Two-electron density-matrix bounds for the H₆⁻ star at 0.8 Å, (7e, 6o)

The 6 protons are one at the centre (last) and 5 equally spaced on a circle of radius 0.8 Å about it. H is the Coulomb Hamiltonian of 7 electrons in all 6 orbitals of STO-6G, taken as natural orbitals of the lowest ²B₂. This finite model is defined by its integrals in double precision, and its lower bounds say nothing about the continuum.

Orbitals (C2v labels; main atomic weights):
1 (a₁): σ; H6 1s 35%, H2/H5 1s 26%, H3/H4 1s 26%
2 (b₂): nonbonding; H2/H5 1s 78%, H3/H4 1s 22%
3 (a₁): nonbonding; H3/H4 1s 50%, H1 1s 44%
4 (b₂): nonbonding; H3/H4 1s 78%, H2/H5 1s 22%
5 (a₁): nonbonding; H2/H5 1s 56%, H1 1s 36%
6 (a₁): σ*; H6 1s 65%, H3/H4 1s 17%

The determinant Φ with occupations |222100⟩ and unpaired spins up lies at −2.1173 hartree. E is H's lowest doublet eigenvalue, in millihartree (mEh) from there, and −E will be called the correlation energy. How closely does each positivity condition bound E, and what does it forbid?

Energy bounds are rounded outwards (lower ones down, upper ones up). The gaps and percentages that follow come from the printed numbers, and are rounded down where marked ≥.

⟨H⟩ is linear in the one- and two-electron density matrices (the moments), so its minimum under conditions that every state obeys is a lower bound, here certified in interval arithmetic. The minimizing moments are called the optimum. With annihilators a, occupations n = a†a and their total N, ⟨B†B⟩ ≥ 0 for any linear combination B of monomials aa (D), a†a† (Q) or a†a (G). For aaa (T1) or a†aa (T2), the three-electron terms cancel in ⟨B†B + BB†⟩ ≥ 0. With S_z = S = 1/2, the sum rules are ⟨X(N↑ − 4)⟩ = ⟨X(N↓ − 3)⟩ = ⟨XS₊⟩ = 0 for X = 1 or a†a. They fix 6 ↑↑, 12 ↑↓ and 3 ↓↓ electron pairs, and 1, 6 and 3 hole pairs. The 500 distinct moments fill blocks of these sizes.
operators | A₁ | B₂
D, Q, ΔS_z = 0 | 20 | 16
D, Q, ΔS_z = ±1 | 7 | 8
G, ΔS_z = 0 | 40 | 32
G, ΔS_z = ±1 | 20 | 16
T1, ΔS_z = ±1/2 | 44 | 46
T1, ΔS_z = ±3/2 | 8 | 12
T2, ΔS_z = ±1/2 | 156 | 150
T2, ΔS_z = ±3/2 | 44 | 46

H couples Φ by V = 85 mEh to a function with occupations |221110⟩ that lies Δ = 821 above it, so those two alone reach about Δ/2 − √(V² + Δ²/4) = −8.7. Full CI (102 ²B₂ functions) gives a state Ψ with the leading weights |222100⟩ 0.954, |221110⟩ 0.0091, |202120⟩ 0.0065, |212020⟩ 0.0064, |220120⟩ 0.0048, |221101⟩ 0.0033 and occupations 1.994, 1.969, 1.968, 0.994, 0.057, 0.019. Another doublet has practically the same energy, so an optimum may resemble a mixture of states more than Ψ. Ψ proves E ≤ −64.178 and is numerically exact, so a lower bound's gap to that is its own slack. Among cheaper upper bounds, CISD (43 functions) gives −62.63, CISDT (84 functions) gives −63.87 and CISDTQ (101 functions) gives −64.178, with excitations counted by orbital occupations.

In the ladder, Pauli caps each spin orbital at one electron. An eigenvalue is the least value of a condition's mean square over B with coefficients of norm 1, and the last column has those below −10⁻⁵ of the next two conditions, at each optimum.
conditions | E ≥ | gap | gap over −E | seconds | eigenvalues
D | −3596 | 3531.822 | 5503% | 0.3 | Q −1.7, G −4.7
D+Pauli | −2371 | 2306.822 | 3594% | 0.3 | Q −0.95, G −3.2
DQ | −174.0 | 109.822 | 171% | 0.4 | G −0.16, T1 −0.11
DG | −99.5 | 35.322 | 55% | 0.6 | Q −0.022, T1 −0.015
DQG | −85.5 | 21.322 | 33% | 0.6 | T1 −0.011, T2 −0.020
DQG+T1 | −71.33 | 7.152 | 11% | 1.0 | T2 −0.0031
DQG+T2 | −64.961 | 0.783 | 1.2% | 4.1 | T1 −0.00031
DQG+T1+T2 | −64.936 | 0.758 | 1.2% | 5.0 | –

D alone lets orbital 1 [σ] hold 3.27 electrons, and Pauli closes 35% of the D gap.

The D+Pauli optimum violates Q, for example on orbitals 1 [σ] and 3 [nonbonding]. Take B₁ = a†₃↑a†₃↓ and B₂ = a†₁↑a†₁↓.
rounded mean of | Ψ | D+Pauli
B₁†B₁ = (1−n₃↑)(1−n₃↓) = 1 − n₃↑ − n₃↓ + n₃↑n₃↓ | 0.008 | 0.685
B₂†B₂ = (1−n₁↑)(1−n₁↓) = 1 − n₁↑ − n₁↓ + n₁↑n₁↓ | 0.002 | 0.477
B₁†B₂ = a₃↓a₃↑a†₁↑a†₁↓ = a†₁↑a†₁↓a₃↓a₃↑ | 0.002 | −1.248
In the last column the cross term's size exceeds the Cauchy–Schwarz limit √(0.685×0.477) = 0.572. For B = B₁ + B₂, ⟨B†B⟩ = 0.685 + 0.477 − 2×1.248 = −1.334, against 0.014 in Ψ. In all, Q closes 95% of the D+Pauli gap. Imposing this 2×2 block alone gives E ≥ −2333, or 1.7% of the gain from Q. All of Q on these 2 orbitals gives E ≥ −2207, or 7.5% of that gain.

The DQ optimum violates G, for example on orbitals 2, 3 [nonbonding]. Take B₁ = a†₂↑a₃↓ and B₂ = a†₃↑a₂↓.
rounded mean of | Ψ | DQ
B₁†B₁ = (1−n₂↑)n₃↓ = n₃↓ − n₂↑n₃↓ | 0.009 | −0.002
B₂†B₂ = n₂↓(1−n₃↑) = n₂↓ − n₂↓n₃↑ | 0.010 | −0.003
B₁†B₂ = a†₃↓a₂↑a†₃↑a₂↓ = −a†₃↑a†₃↓a₂↓a₂↑ | −0.004 | −0.014
The last column's −0.003 for B₂ is already impossible, and the cross term makes it worse. For B = B₁ + B₂, ⟨B†B⟩ = −0.002 − 0.003 − 2×0.014 = −0.033, against 0.011 in Ψ. In all, G closes 81% of the DQ gap. Imposing this 2×2 block alone gives E ≥ −172.6, or 1.6% of the gain from G. All of G on these 2 orbitals gives E ≥ −168.7, or 6.0% of that gain.

The DG optimum violates Q, for example on orbitals 1 [σ] and 6 [σ*]. For B = a†₁↑a†₆↑, B†B = (1−n₁↑)(1−n₆↑) = 1 − n₁↑ − n₆↑ + n₁↑n₆↑ has the mean 0.001 in Ψ, but −0.003 in that optimum. In all, Q closes 40% of the DG gap. Imposing this inequality alone gives E ≥ −97.9, or 11% of the gain from Q. All of Q on these 2 orbitals gives E ≥ −97.8, or 12% of that gain.

The DQG optimum violates T1, for example on orbitals 2, 3 [nonbonding] and 6 [σ*]. For B = a₆↑a₃↓a₂↓ (braces are anticommutators), {B†, B} = n₂↓n₃↓n₆↑ + (1−n₂↓)(1−n₃↓)(1−n₆↑) = 1 − n₂↓ − n₃↓ − n₆↑ + n₂↓n₃↓ + n₂↓n₆↑ + n₃↓n₆↑ has the mean 0.004 in Ψ, but −0.003 in that optimum. In all, T1 closes 66% of the DQG gap. Imposing this inequality alone gains next to nothing. All of T1 on these 3 orbitals gains next to nothing.

The DQG optimum violates T2, for example on orbitals 2, 3, 4, 5 [nonbonding] and 6 [σ*]. Take B₁ = a†₄↑a₅↓a₄↓, B₂ = a†₆↑a₅↓a₃↓ and B₃ = a†₆↑a₄↓a₂↓.
rounded mean of | Ψ | DQG
{B₁†, B₁} = (1−n₄↑)n₄↓n₅↓ + n₄↑(1−n₄↓)(1−n₅↓) = n₄↑ − n₄↑n₄↓ − n₄↑n₅↓ + n₄↓n₅↓ | 0.962 | 0.498
{B₂†, B₂} = n₃↓n₅↓(1−n₆↑) + (1−n₃↓)(1−n₅↓)n₆↑ | 0.016 | 0.010
{B₃†, B₃} = n₂↓n₄↓(1−n₆↑) + (1−n₂↓)(1−n₄↓)n₆↑ | 0.009 | 0.008
{B₁†, B₂} = −[n₅↓ + (1−n₅↓)]a†₄↓a†₆↑a₄↑a₃↓ = −a†₄↓a†₆↑a₄↑a₃↓ | −0.047 | −0.049
{B₁†, B₃} = [n₄↓ + (1−n₄↓)]a†₅↓a†₆↑a₄↑a₂↓ = a†₅↓a†₆↑a₄↑a₂↓ | −0.035 | −0.039
{B₂†, B₃} = [(1−n₆↑) + n₆↑]a†₃↓a†₅↓a₄↓a₂↓ = a†₃↓a†₅↓a₄↓a₂↓ | −0.007 | −0.008
For B = B₁ + 4B₂ + 4B₃, the last column gives ⟨B†B + BB†⟩ = 0.498 + 16×0.010 + 16×0.008 − 8×0.049 − 8×0.039 − 32×0.008 = −0.174, against 0.482 in Ψ. In all, T2 closes 96% of the DQG gap. Imposing this 3×3 block alone gives E ≥ −83.97, or 7.4% of the gain from T2. All of T2 on these 5 orbitals gives E ≥ −75.08, or 51% of that gain.

The DQG+T1 optimum violates T2, for example on orbitals 1 [σ], 4, 5 [nonbonding] and 6 [σ*]. Take B₁ = a†₄↑a₄↓a₁↓, B₂ = a†₅↑a₅↓a₁↓ and B₃ = a†₁↑a₆↓a₁↓.
rounded mean of | Ψ | DQG+T1
{B₁†, B₁} = n₁↓(1−n₄↑)n₄↓ + (1−n₁↓)n₄↑(1−n₄↓) = n₄↑ − n₁↓n₄↑ + n₁↓n₄↓ − n₄↑n₄↓ | 0.01047 | 0.01917
{B₂†, B₂} = n₁↓(1−n₅↑)n₅↓ + (1−n₁↓)n₅↑(1−n₅↓) | 0.00630 | 0.00903
{B₃†, B₃} = (1−n₁↑)n₁↓n₆↓ + n₁↑(1−n₁↓)(1−n₆↓) | 0.00126 | 0.00035
{B₁†, B₂} = [n₁↓ + (1−n₁↓)]a†₄↓a†₅↑a₅↓a₄↑ = a†₄↓a†₅↑a₅↓a₄↑ | −0.00298 | −0.00857
{B₁†, B₃} = −[n₁↓ + (1−n₁↓)]a†₁↑a†₄↓a₆↓a₄↑ = −a†₁↑a†₄↓a₆↓a₄↑ | −0.00129 | −0.00132
{B₂†, B₃} = −[n₁↓ + (1−n₁↓)]a†₁↑a†₅↓a₆↓a₅↑ = −a†₁↑a†₅↓a₆↓a₅↑ | −0.00048 | −0.00130
For B = B₁ + B₂ + 4B₃, the last column gives ⟨B†B + BB†⟩ = 0.01917 + 0.00903 + 16×0.00035 − 2×0.00857 − 8×0.00132 − 8×0.00130 = −0.00430, against 0.01681 in Ψ. In all, T2 closes 89% of the DQG+T1 gap. Imposing this 3×3 block alone gives E ≥ −71.29, or 0.6% of the gain from T2. All of T2 on these 4 orbitals gives E ≥ −71.17, or 2.5% of that gain.

The optima's moments, here and above, are uncertified. In this selection, n with no arrow counts both spins, and S is an orbital's spin.
rounded mean of | Ψ | DQG+T1+T2 | DQG+T1 | DQG | DQ
n₁ | 1.994 | 1.994 | 1.993 | 1.987 | 1.984
n₂ | 1.969 | 1.956 | 1.954 | 1.952 | 1.903
n₃ | 1.968 | 1.960 | 1.958 | 1.956 | 1.907
n₄ | 0.994 | 0.536 | 0.535 | 0.539 | 0.559
n₅ | 0.057 | 0.529 | 0.529 | 0.532 | 0.552
n₆ | 0.019 | 0.024 | 0.031 | 0.034 | 0.095
a†₅↑a†₅↓a₂↓a₂↑ | −0.079 | −0.040 | −0.044 | −0.045 | −0.088
a†₅↑a†₅↓a₃↓a₃↑ | −0.068 | −0.034 | −0.037 | −0.036 | −0.072
a†₆↑a†₆↓a₁↓a₁↑ | −0.040 | −0.040 | −0.050 | −0.072 | −0.097
S₃·S₄ | −0.006 | −0.003 | −0.003 | −0.006 | −0.008
S₅·S₆ | −0.006 | −0.006 | −0.007 | −0.009 | −0.015

So −64.936 ≤ E ≤ −64.178. CISD provably holds at least 62.63/85.5 ≥ 73.2% of the correlation energy by DQG, and 62.63/64.936 ≥ 96.4% by DQG+T1+T2.